The total spin of the ground state of a Heisenberg magnet on a square pyramid

Site i has spin sᵢ and spin vector Sᵢ (ħ = 1). How large can the total spin of a ground state be, and how much does a larger spin cost?
  (a) H = S₁·S₂ + S₁·S₄ + S₁·S₅ + S₂·S₃ + S₂·S₅ + S₃·S₄ + S₃·S₅ + S₄·S₅, with all spins 1
  (b) H = S₁·S₂ + S₁·S₄ + S₁·S₅ + S₂·S₃ + S₂·S₅ + S₃·S₄ + S₃·S₅ + S₄·S₅, with spin 1 on sites 1, 2, 3 and 4; 1/2 on site 5
  (c) H = 2S₁·S₂ + 2S₁·S₄ + S₁·S₅ + 2S₂·S₃ + S₂·S₅ + 2S₃·S₄ + S₃·S₅ + S₄·S₅, with all spins 1

(a) First take the state with
  S₁ + S₃ (spin 2) and S₂ + S₄ (spin 2) coupled to spin 0, with scalar product −6
  S₅ᶻ = 1
In a group of sites at its largest spin p, Sᵢ acts as sᵢ/p times the group's spin, and an inner bond gives sᵢsⱼ. A bond between separate factors of the state gives ⟨Sᵢᶻ⟩⟨Sⱼᶻ⟩. This gives ⟨H⟩ = −3/2 − 3/2 − 3/2 − 3/2 = −6.

Over all pairs of a group with total spin S, Σ Sᵢ·Sⱼ = [S(S+1) − Σ sᵢ(sᵢ+1)]/2. Two groups of sites whose spins add up to p and q have, at total spin S, a scalar product of at least [S(S+1) − p(p+1) − q(q+1)]/2. When a block's field μ equals one of its allowed values of S, S(S+1)/2 − μS is least there. A multiplet of spin 2 or more has a member with Σᵢ Sᵢᶻ ≥ 2. On it, write H as the sum of the left sides in
  (1/2)[(S₁ + S₃)·(S₂ + S₄) − 2(S₁ + S₂ + S₃ + S₄)ᶻ] ≥ (1/2)[(6 − 2·6)/2 − 4] = −7/2
  (1/2)[S₁·S₂ + S₁·S₅ + S₂·S₅ − (S₁ + S₂ + S₅)ᶻ] ≥ (1/2)[(2 − 3·2)/2 − 1] = −3/2
  (1/2)[S₁·S₄ + S₁·S₅ + S₄·S₅ − (S₁ + S₄ + S₅)ᶻ] ≥ −3/2
  (1/2)[S₂·S₃ + S₂·S₅ + S₃·S₅ − (S₂ + S₃ + S₅)ᶻ] ≥ −3/2
  (1/2)[S₃·S₄ + S₃·S₅ + S₄·S₅ − (S₃ + S₄ + S₅)ᶻ] ≥ −3/2
  2Σᵢ Sᵢᶻ ≥ 4
The shared terms add up: 1/2 + 1/2 = 1 for S₁·S₂, S₁·S₄, S₂·S₃, S₃·S₄, S₁·S₅, S₂·S₅, S₄·S₅, S₃·S₅; −(1/2)·2 − 1/2 − 1/2 + 2 = 0 for S₁ᶻ, S₃ᶻ, S₂ᶻ, S₄ᶻ; −1/2 − 1/2 − 1/2 − 1/2 + 2 = 0 for S₅ᶻ. So its energy is at least −11/2 = −5.5.

Every ground state therefore has spin at most 1, and reaching spin 2 costs at least −11/2 + 6 = 1/2 = 0.5. Numerically (uncertified) the two energies are −7.000 and −4.000, so that is 17% of the true cost.

(b) First take the state with
  S₂ + S₄ (spin 2) and S₁ + S₃ (spin 2) coupled to spin 0, with scalar product −6
  S₅ᶻ = 1/2
This gives ⟨H⟩ = −3/2 − 3/2 − 3/2 − 3/2 = −6.

A multiplet of spin 3/2 or more has a member with Σᵢ Sᵢᶻ ≥ 3/2. On it, write H as the sum of the left sides in
  (1/2)[(S₁ + S₃)·(S₂ + S₄) − 2(S₁ + S₂ + S₃ + S₄)ᶻ] ≥ −7/2
  (1/2)[S₁·S₂ + S₁·S₅ + S₂·S₅ − (3/2)(S₁ + S₂ + S₅)ᶻ] ≥ (1/2)[(15/4 − 2·2 − 3/4)/2 − 9/4] = −11/8
  (1/3)[S₁·S₄ + S₁·S₅ + S₄·S₅] ≥ (1/3)(3/4 − 2·2 − 3/4)/2 = −2/3
  (1/6)[S₁·S₄ + S₁·S₅ + S₄·S₅ − (3/2)(S₁ + S₄ + S₅)ᶻ] ≥ (1/6)[(15/4 − 2·2 − 3/4)/2 − 9/4] = −11/24
  (1/3)[S₂·S₃ + S₂·S₅ + S₃·S₅] ≥ −2/3
  (1/6)[S₂·S₃ + S₂·S₅ + S₃·S₅ − (3/2)(S₂ + S₃ + S₅)ᶻ] ≥ −11/24
  (1/2)[S₃·S₄ + S₃·S₅ + S₄·S₅ − (3/2)(S₃ + S₄ + S₅)ᶻ] ≥ −11/8
  2Σᵢ Sᵢᶻ ≥ 3
Here 1/2 + 1/2 = 1 for S₁·S₂, S₃·S₄; 1/2 + 1/3 + 1/6 = 1 for S₁·S₄, S₂·S₃, S₁·S₅, S₂·S₅; −(1/2)·2 − (1/2)·(3/2) − (1/6)·(3/2) + 2 = 0 for S₁ᶻ, S₂ᶻ; −(1/2)·2 − (1/6)·(3/2) − (1/2)·(3/2) + 2 = 0 for S₃ᶻ, S₄ᶻ; −(1/2)·(3/2) − (1/6)·(3/2) − (1/6)·(3/2) − (1/2)·(3/2) + 2 = 0 for S₅ᶻ; 1/3 + 1/6 + 1/2 = 1 for S₄·S₅, S₃·S₅. So its energy is at least −11/2 = −5.5.

Every ground state therefore has spin 1/2, and reaching spin 3/2 costs at least −11/2 + 6 = 1/2 = 0.5. Numerically the two energies are −6.000 and −4.500, so that is 33% of the true cost.

(c) First take the state with
  S₁ + S₃ (spin 2) and S₂ + S₄ (spin 2) coupled to spin 0, with scalar product −6
  S₅ᶻ = 1
This gives ⟨H⟩ = 2·(−3/2) + 2·(−3/2) + 2·(−3/2) + 2·(−3/2) = −12.

A multiplet of spin 2 or more has a member with Σᵢ Sᵢᶻ ≥ 2. On it, write H as the sum of the left sides in
  (S₁ + S₃)·(S₂ + S₄) − (S₁ + S₂ + S₃ + S₄)ᶻ ≥ (2 − 2·6)/2 − 1 = −6
  (1/2)[(S₁ + S₃)·(S₂ + S₄) − 2(S₁ + S₂ + S₃ + S₄)ᶻ] ≥ −7/2
  (1/2)[S₁·S₂ + S₁·S₅ + S₂·S₅ − 2(S₁ + S₂ + S₅)ᶻ] ≥ (1/2)[(6 − 3·2)/2 − 4] = −2
  (1/2)[S₁·S₄ + S₁·S₅ + S₄·S₅ − 2(S₁ + S₄ + S₅)ᶻ] ≥ −2
  (1/2)[S₂·S₃ + S₂·S₅ + S₃·S₅ − 2(S₂ + S₃ + S₅)ᶻ] ≥ −2
  (1/2)[S₃·S₄ + S₃·S₅ + S₄·S₅ − 2(S₃ + S₄ + S₅)ᶻ] ≥ −2
  4Σᵢ Sᵢᶻ ≥ 8
Here 1 + 1/2 + 1/2 = 2 for S₁·S₂, S₁·S₄, S₂·S₃, S₃·S₄; −1 − (1/2)·2 − (1/2)·2 − (1/2)·2 + 4 = 0 for S₁ᶻ, S₃ᶻ, S₂ᶻ, S₄ᶻ; 1/2 + 1/2 = 1 for S₁·S₅, S₂·S₅, S₄·S₅, S₃·S₅; −(1/2)·2 − (1/2)·2 − (1/2)·2 − (1/2)·2 + 4 = 0 for S₅ᶻ. So its energy is at least −19/2 = −9.5.

Every ground state therefore has spin at most 1, and reaching spin 2 costs at least −19/2 + 12 = 5/2 = 2.5. Numerically the two energies are −12.000 and −9.000, so that is 83% of the true cost.